Ten quantum particles joined as a tree with four leaves: bounds from springs

Ten distinguishable particles of mass 1 move in the one-dimensional continuum at zero total momentum. They are bonded along 1–2, 1–3, 1–6, 2–7, 2–10, 3–4, 4–5, 7–8, 8–9, and H = Σpᵢ²/2mᵢ + Σ_bonds v(r), with ħ = 1. Bound the ground-state energy E for v = √r and v = r³.

Bounds are rounded outwards (lower ones down, upper ones up), and the constants in their formulas in the safe direction. Percentages come from the printed numbers.

If the kinetic energy is at least Σap², with each p conjugate to its bond, then E is at least the sum of the lowest levels e(a) of ap² + v. The naive split divides each particle's 1/2m equally among its bonds. Any springs kr²/2 on the bonds give a split that wastes nothing: if their ground state has ⟨r²⟩ = (1/2)D on a bond, then a = kD²/2 and p = Σₗ⟨rₗ·r⟩pₗ/⟨r²⟩ (optimized Hall–Post). In the tables D, a and e are rounded down in turn, and sums count each bond of a row. For k = 1 the normal modes' z = ω² solve (z² − 3z + 1)(z² − 5z + 5)(z⁵ − 10z⁴ + 33z³ − 42z² + 19z − 2) = 0, and are 0.149, 0.382, 0.650, 1.38, 1.44, 2.62, 3.06, 3.62, 4.71, so Σω = ΣD ≈ 11.6.
bonds | naive a | D | a
1–2 | 1/6 + 1/6 = 1/3 | 1.199014 | 0.718817
1–3, 2–7 | 1/6 + 1/4 = 5/12 | 1.242076 | 0.771376
1–6, 2–10 | 1/6 + 1/2 = 2/3 | 1.323295 | 0.875554
3–4, 7–8 | 1/4 + 1/4 = 1/2 | 1.288998 | 0.830757
4–5, 8–9 | 1/4 + 1/2 = 3/4 | 1.357491 | 0.921390

For v = √r, scaling gives e(a) ≥ 1.05961 a^(1/5). The best springs obey k ∝ 1/D^(3/4), solved by iteration (0.09 s) and rounded.
bond | naive e | e at k = 1 | tuned k | D | a | e
1–2 | 0.8505 | 0.99190 | 1 | 1.20663 | 0.72797 | 0.99441
1–3 (×2) | 0.8894 | 1.00600 | 0.96 | 1.26980 | 0.77394 | 1.00667
1–6 (×2) | 0.9770 | 1.03181 | 0.9 | 1.39090 | 0.87057 | 1.03063
3–4 (×2) | 0.9224 | 1.02103 | 0.92 | 1.34363 | 0.83045 | 1.02096
4–5 (×2) | 1.0003 | 1.04240 | 0.87 | 1.45320 | 0.91862 | 1.04177
Summing over bonds gives E ≥ 8.4287 (naive), 9.19438 (k = 1) and 9.19447 (tuned k). Parabolas α + 0.606 kr²/2 that touch v lie above it, so envelope theory gives Σα + (1/2)Σω ≤ 6.5071 + 5.5746 × √0.606, and E ≤ 10.8468. A Gaussian with variances sD has ⟨H⟩ ≤ 1.3937/s + 7.9688 s^(1/4), so E ≤ 9.2741 at s = 0.751. Write it as exp(−ρ²/4s). Any function of this hyperradius ρ sees at most −0.61943∇² + 4.6993 √ρ in 9 dimensions, the operator that reproduces those terms, so E ≤ 9.2577. On a tree, a product of two-body ground states has no cross terms, so E ≤ 9 e(1) ≤ 9.5366, as e(1) ≤ 1.05962.
Thus 9.19447 ≤ E ≤ 9.2577. Relative to the best upper bound, the three splits fall short by 9.0%, 0.68% and 0.68%, and the envelope misses by 17%. Tuning the springs closes under 1% of the gap left at k = 1.

For v = r³, scaling gives e(a) ≥ 1.02294 a^(3/5). The best springs obey k ∝ √D, solved by iteration (0.1 s) and rounded.
bond | naive e | e at k = 1 | tuned k | D | a | e
1–2 | 0.5291 | 0.839114 | 0.95 | 1.227407 | 0.715600 | 0.836859
1–3 (×2) | 0.6049 | 0.875406 | 0.96 | 1.266393 | 0.769800 | 0.874333
1–6 (×2) | 0.8020 | 0.944539 | 0.99 | 1.331543 | 0.877638 | 0.945887
3–4 (×2) | 0.6748 | 0.915239 | 0.98 | 1.302364 | 0.831114 | 0.915475
4–5 (×2) | 0.8607 | 0.973904 | 1 | 1.358227 | 0.922390 | 0.974538
Summing over bonds gives E ≥ 6.4139 (naive), 8.257290 (k = 1) and 8.257325 (tuned k). Parabolas α + 2.06 kr²/2 that touch v lie below it, so envelope theory gives Σα + (1/2)Σω ≥ −1.3680 + 5.7515 × √2.06, and E ≥ 6.8869. A Gaussian with variances sD has ⟨H⟩ ≤ 1.4379/s + 21.418 s^(3/2), so E ≤ 8.3030 at s = 0.289. Functions of its hyperradius see at most −0.63907∇² + 0.73401 ρ³ in 9 dimensions, so E ≤ 8.2905. On a tree, a product of two-body ground states has no cross terms, so E ≤ 9 e(1) ≤ 9.2066, as e(1) ≤ 1.02295.
Thus 8.257325 ≤ E ≤ 8.2905. Relative to the best upper bound, the three splits fall short by 23%, 0.40% and 0.40%, and the envelope misses by 17%. Tuning the springs closes under 1% of the gap left at k = 1.